Stark shift of ethyl thiocyanate at 3 kV/cm

Treat ethyl thiocyanate (SMILES CCSC#N), with the dihedral C–C–S–C near 180°, as a rigid rotor with principal axes a, b and c, ignoring nuclear spin and any torsion or inversion (whose tunnelling can average away a component of a real dipole). Its calculated dipole (B3LYP/def2-SVPD) is 4.73 D along the a axis and 0.09 D along the b axis. With no angular momentum about the field, a state is a function of the field's direction n = (x, y, z) in the frame (a, b, c). In GHz, with its rounded rotational constants, a coupling of 0.5034 per D·kV/cm and L = −i n×∇ on the unit sphere,

H = 13.7 L_x² + 2.06 L_y² + 1.83 L_z² − 7.14x − 0.14y.

Bound its lowest eigenvalue E, and how well 3 kV/cm orients the dipole. All claims are about this model, not about experiment.

Bounds, including derived ones and any figure marked "at least", are rounded outwards (lower ones down, upper ones up), and the field term's minimum is rounded down. Gaps and percentages come from the printed bounds.

The field term alone gives E ≥ −7.14138. To use the kinetic energy, take Barta's bound E ≥ min Hψ/ψ with ψ = exp(k·n). The linear part of this local energy is (3.89k_x − 7.14)x + (15.53k_y − 0.14)y, when k_z = 0, and the rest is −13.7(n×k)_x² − 2.06(n×k)_y² − 1.83(n×k)_z². Cancelling the linear part, with k ≈ (1.84, 0.00901, 0), proves E ≥ −6.95. The better choice k = (1.06, 0.008, 0) has

Hψ/ψ ≈ −3.0166x − 0.0158y − 0.0001x² + 0.031xy − 2.0562y² − 2.3155z².

Add 2.316(x² + y² + z² − 1), which is zero, and complete the squares:

2.316(x + 0.006701y − 0.6513)² + 0.2597(y + 0.008575)² + 0.0005072z² − 3.2984.

Done in exact fractions, this gives E ≥ −3.299.

From above, k = (1.27, 0, 0) has |⟨n⟩| = coth 2|k| − 1/(2|k|) = 0.618817, with |k| = 1.27000, and energy (0.618817/1.27000)(1.945·1.27² + 7.765·0² − 7.14·1.27 − 0.14·0). Hence E ≤ −2.889.

For a convergent ladder, keep the spherical harmonics up to J, and within the rest replace the field term by its minimum, about −7.14138. That lowers H and leaves only shell J + 1 coupled; higher shells lie above 1.83(J + 2)(J + 3) − 7.14138. At J = 0 the coupled levels solve E = −7.14²/[3(−3.251 − E)] − 0.14²/[3(8.389 − E)], the rest of shell 1 lies at 8.619, and the bound is the least of all these.

J | lower | Ritz (upper) | gap/|E| | time
0 | −6.1 | 0 | 209% | 5 ms
1 | −3.20 | −2.61 | 20% | 7 ms
2 | −2.917 | −2.901 | 0.55% | 6 ms
3 | −2.91216 | −2.91199 | 0.0058% | 6 ms
4 | −2.9121258 | −2.9121250 | 2.7×10⁻⁵% | 8 ms
5 | −2.9121258 | −2.9121257 | 3.4×10⁻⁶% | 8 ms

So the exponentials miss E by 13% from below and 0.79% from above, and the ladder passes them at J = 1 and J = 2. Second-order perturbation theory, −(7.14²/3.89 + 0.14²/15.53)/3 = −4.37, is too low by at least 1.4. Harmonic libration about the field, with quanta 5.112 and 5.430, gives half their sum less 7.14138, or −1.87, too high by at least 1.0. Taken alone, the dipole along a gives [−2.9119, −2.9118] and the dipole along b gives [−0.00042069, −0.00042068]; their sum is too low by at least 9.4×10⁻⁵.

E is concave in the field, and its slope against the relative field is −√(7.14² + 0.14²)⟨cos⟩, for the angle between dipole and field. At 2.97 and 3.03 kV/cm it is at least −2.86772 and −2.95669, against at most −2.91212 midway. So (−2.86772 + 2.91212)/0.01 ≤ √(7.14² + 0.14²)⟨cos⟩ ≤ (−2.91212 + 2.95669)/0.01, and for ethyl thiocyanate ⟨cos⟩ lies in [0.6217, 0.6242]. The last Ritz state has ⟨n⟩ = (0.623, 0.004, 0), uncertified, for a dipole along (1, 0.02, 0). The next eigenvalue of this H, 3.89 above E without a field, lies in [4.998894, 4.998895] by the last row's matrices, which is 7.91101 to 7.91103 above it.

Gaps and ratios use the printed bounds unless stated. Intermediate decimals and uncertified values are each rounded from full precision. The comparisons with E use the table's best bounds, which are tighter than the worked exponentials'.